A stack of six layers of electrons

Fermions with the Coulomb interaction fill parallel planes, each with density 1/(πr_s²) and a neutralizing background in that plane, with no tunnelling. In Hartree units, we bound the ground-state energy per particle, ε, for d = 20, 40 and 100.

Layer | Height z | Charge | r_s | Flavours | Principal masses
1 | 0 | −1 | 30 | 2 | 1
2 | d | −1 | 60 | 2 | 1
3 | 2d | −1 | 80 | 1 | 1, 2
4 | 3d | −1 | 50 | 2 | 2
5 | 5d | −1 | 40 | 2 | 1
6 | 6d | −1 | 50 | 2 | 1

Bounds on ε are rounded outwards (lower ones down, upper ones up). Gaps and the trial's gain come from the printed numbers.

A layer with ν flavours has kinetic energy at least t = 1/(ν m r_s²), and its Fermi sea has the exchange energy −8/(3π√ν r_s), with m the masses' geometric mean and exchange reduced by the ellipse. From above, each layer is independently a sea, a polarized sea or a crystal (a polarized determinant of Gaussians on a triangular lattice). Let x be its share of the particles.

Layer | Share x | t | Exchange | Best state | Kinetic | Potential
1 | 1600/4277 | 0.000556 | −0.0200 | crystal | 0.00308 | −0.03426
2 | 400/4277 | 0.000139 | −0.0100 | crystal | 0.00106 | −0.01751
3 | 225/4277 | 0.000110 | −0.0105 | crystal | 0.000528 | −0.01325
4 | 576/4277 | 0.000100 | −0.0120 | crystal | 0.000901 | −0.02119
5 | 900/4277 | 0.000312 | −0.0150 | crystal | 0.00205 | −0.02602
6 | 576/4277 | 0.000200 | −0.0120 | crystal | 0.00131 | −0.02082
So Σxt = 0.000333 and ε ≤ −0.0242.

From below (Onsager, Lieb–Narnhofer), smear each charge of layer i, and its background, over a ball of radius Rᵢ, and let zᵢⱼ be the layers' distances. By Newton's theorem that can only lower repulsion. The smeared energy is positive, once the self-energies 3x/(5R) are added. A sheet's potential is −2πn|z|, so unsmearing the backgrounds costs xᵢ⟨|zᵢⱼ + h − h′| − zᵢⱼ⟩/r_s,j² for each ordered pair of layers, h and h′ being heights in their balls. Within a layer that's 18xR/(35r_s²). For hollow shells 3/5 and 18/35 become 1/2 and 2/3.

d = 20 | 1 | 2 | 3 | 4 | 5 | 6
R | 30 | 32 | 38 | 40 | 34 | 37
R/r_s | 1.0 | 0.53 | 0.48 | 0.80 | 0.85 | 0.74
self-energy | 0.007482 | 0.001754 | 0.000831 | 0.002020 | 0.003713 | 0.002184
own background | 0.006413 | 0.000428 | 0.000161 | 0.001108 | 0.002300 | 0.001025
The overlap 5–6 (34 + 37 > 20) costs 0.000784, 1–2 (30 + 32 > 20) costs 0.000654, 3–4 (38 + 40 > 20) costs 0.000250, 2–3 (32 + 38 > 20) costs 0.000132 and 4–5 (40 + 34 > 40) costs 0.000110. The remaining overlaps 1–3, 1–4, 2–4, 3–5 and 4–6 together cost 0.000087. So ε ≥ 0.000333 − 0.017984 − 0.011435 − 0.002017, which certifies −0.0312.

d = 40 | 1 | 2 | 3 | 4 | 5 | 6
R | 32 | 43 | 50 | 50 | 39 | 44
R/r_s | 1.1 | 0.72 | 0.63 | 1.0 | 0.98 | 0.88
self-energy | 0.007014 | 0.001305 | 0.000631 | 0.001616 | 0.003237 | 0.001836
own background | 0.006841 | 0.000575 | 0.000211 | 0.001385 | 0.002638 | 0.001219
The overlap 5–6 (39 + 44 > 40) costs 0.000214, 1–2 (32 + 43 > 40) costs 0.000152, 3–4 (50 + 50 > 40) costs 0.000125 and 2–3 (43 + 50 > 40) costs 0.000064. The remaining overlaps 1–3, 2–4 and 4–5 together cost less than 0.000001. So ε ≥ 0.000333 − 0.015639 − 0.012869 − 0.000556, which certifies −0.0288.

d = 100 | 1 | 2 | 3 | 4 | 5 | 6
R | 32 | 64 | 79 | 54 | 43 | 54
R/r_s | 1.1 | 1.1 | 0.99 | 1.1 | 1.1 | 1.1
self-energy | 0.007014 | 0.000877 | 0.000400 | 0.001496 | 0.002936 | 0.001496
own background | 0.006841 | 0.000855 | 0.000334 | 0.001496 | 0.002908 | 0.001496
The overlap 2–3 (64 + 79 > 100) costs 0.000005 and 3–4 (79 + 54 > 100) costs 0.000003. So ε ≥ 0.000333 − 0.014219 − 0.013930 − 0.000008, which certifies −0.0279.

ε ≥ | d = 20 | d = 40 | d = 100
equal shells | −0.0328 (R = 27) | −0.0305 (R = 30) | −0.0300 (R = 33)
unequal shells | −0.0325 | −0.0300 | −0.0290
unequal balls | −0.0312 | −0.0288 | −0.0279
best gap/0.0245, the trial's gain over Σxt | 29% | 19% | 15%